A quantum dot of five unit cubes in two layers

Layer 1:
· A ·
B C ·

Layer 2:
· · ·
· D E

Layers are stacked along z, with x to the right and y up the page. Bound the lowest eigenvalue λ of the continuum −∇² in the union of A to E, with ψ = 0 on its surface. Is the seven-point finite-difference eigenvalue a bound here?

Bounds are rounded outwards (lower ones down, upper ones up). Gaps come from the printed bounds.

Enlarging the dot lowers λ, so the enclosing 3×2×2 box gives λ ≥ π²(1/9 + 1/4 + 1/4) ≥ 6.031. The ball of the same volume 5, with a radius just under 1.0608, lies lower too (Faber–Krahn), so λ ≥ π²/1.0608² ≥ 8.770. Along a wall-to-wall chord of length ℓ, the kinetic energy is at least π²/ℓ² per unit probability. Summed over the axis-parallel chords through a point, 1/ℓ² is 1/4 + 1/4 + 1/4 = 3/4 in C; 1/4 + 1/4 + 1 = 3/2 in D; 1/4 + 1 + 1 = 9/4 in A, B and E. So λ ≥ 3π²/4 ≥ 7.402.

A plane section, which costs at least its own lowest level (certified separately), can replace two of the chords. Each cube then pays for its section and for the chord normal to it.

normal | sections and their lower bounds | a cheapest cube | λ ≥
x | ACD 9.58; B, E 19.73 | C: 9.58 + π²/4 | 12.04
y | BCDE 8.58; A 19.73 | C: 8.58 + π²/4 | 11.04
z | ABC 9.58; DE 12.33 | C: 9.58 + π²/4 | 12.04

The inscribed 1×2×1 box AC gives λ ≤ 9π²/4 ≤ 22.21. A better trial state mixes the normalized ground states of four boxes, each extended by zero: u₁ on AC (1×2×1, level 22.21), u₂ on BC (2×1×1, level 22.21), u₃ on CD (1×1×2, level 22.21) and u₄ on DE (2×1×1, level 22.21). Where they overlap, (∫uᵢuⱼ, ∫∇uᵢ·∇uⱼ) is (0.360, 5.34) for u₁u₂, u₁u₃, u₂u₃ and u₃u₄. These are rounded to the safe side, and ψ = 9u₁ + 9u₂ + 10u₃ + 5u₄ has ∫ψ² ≥ 510.92 and ∫|∇ψ|² ≤ 9695.75, so λ ≤ 18.98.

Hersch's method gives each shared face its own number p, and adds p∫ψ² over that face to the energy on one side and −p∫ψ² on the other, which changes nothing in total. Each cube then separates into intervals with these Robin coefficients at their ends (∞ at walls), and λ is at least the lowest cube's level. The table gives each interval's two coefficients and its ground state, with rounded constants and coordinates measured within the cube, and adds up the exact levels, each rounded down.

cube | x ends: ground state | y | z | level ≥
A | (∞, ∞): sin(πx) | (−2.2, ∞): sinh(2.14(1−y)) | (∞, ∞): sin(πz) | 9.86 − 4.58 + 9.86 = 15.14
B | (∞, −2.2): sinh(2.14x) | (∞, ∞): sin(πy) | (∞, ∞): sin(πz) | −4.58 + 9.86 + 9.86 = 15.14
C | (2.2, ∞): sin(2.33(1−x)) | (∞, 2.2): sin(2.33y) | (∞, 1.1): sin(2.06z) | 5.41 + 5.41 + 4.24 = 15.06
D | (∞, 2.2): sin(2.33x) | (∞, ∞): sin(πy) | (−1.1, ∞): sinh(0.553(1−z)) | 5.41 + 9.86 − 0.31 = 14.96
E | (−2.2, ∞): sinh(2.14(1−x)) | (∞, ∞): sin(πy) | (∞, ∞): sin(πz) | −4.58 + 9.86 + 9.86 = 15.14

Hence λ ≥ 14.96, set by D, which beats the planes' 12.04. Subdividing tightens this. Each row below uses the optimal p on its grid for the lower bound, and Rayleigh–Ritz with piecewise triquadratic functions for the upper one. Graded parts grow as 1:3:5 from both ends.

parts per side | numbers p | functions | lower | upper | gap/upper | time
1 | 4 | 9 | 15.08 | 17.31 | 13% | 10 ms
2 equal | 76 | 171 | 15.67 | 16.97 | 7.7% | 30 ms
4 equal | 784 | 1911 | 16.19 | 16.81 | 3.7% | 0.2 s
4 graded | 784 | 1911 | 16.34 | 16.77 | 2.6% | 0.2 s
6 graded | 2844 | 7139 | 16.52 | 16.74 | 1.3% | 0.9 s

On a box, the seven-point Laplacian always underestimates λ. On this region it gives, in floating point:

spacing | inner points | eigenvalue | verdict
1/2 | 9 | 15.83 | too low
1/3 | 56 | 16.67 | inside the enclosure
1/4 | 171 | 16.85 | too high
1/6 | 725 | 16.90 | too high
1/8 | 1911 | 16.88 | too high
1/12 | 7139 | 16.84 | too high

It errs on both sides, so it is no bound of either kind.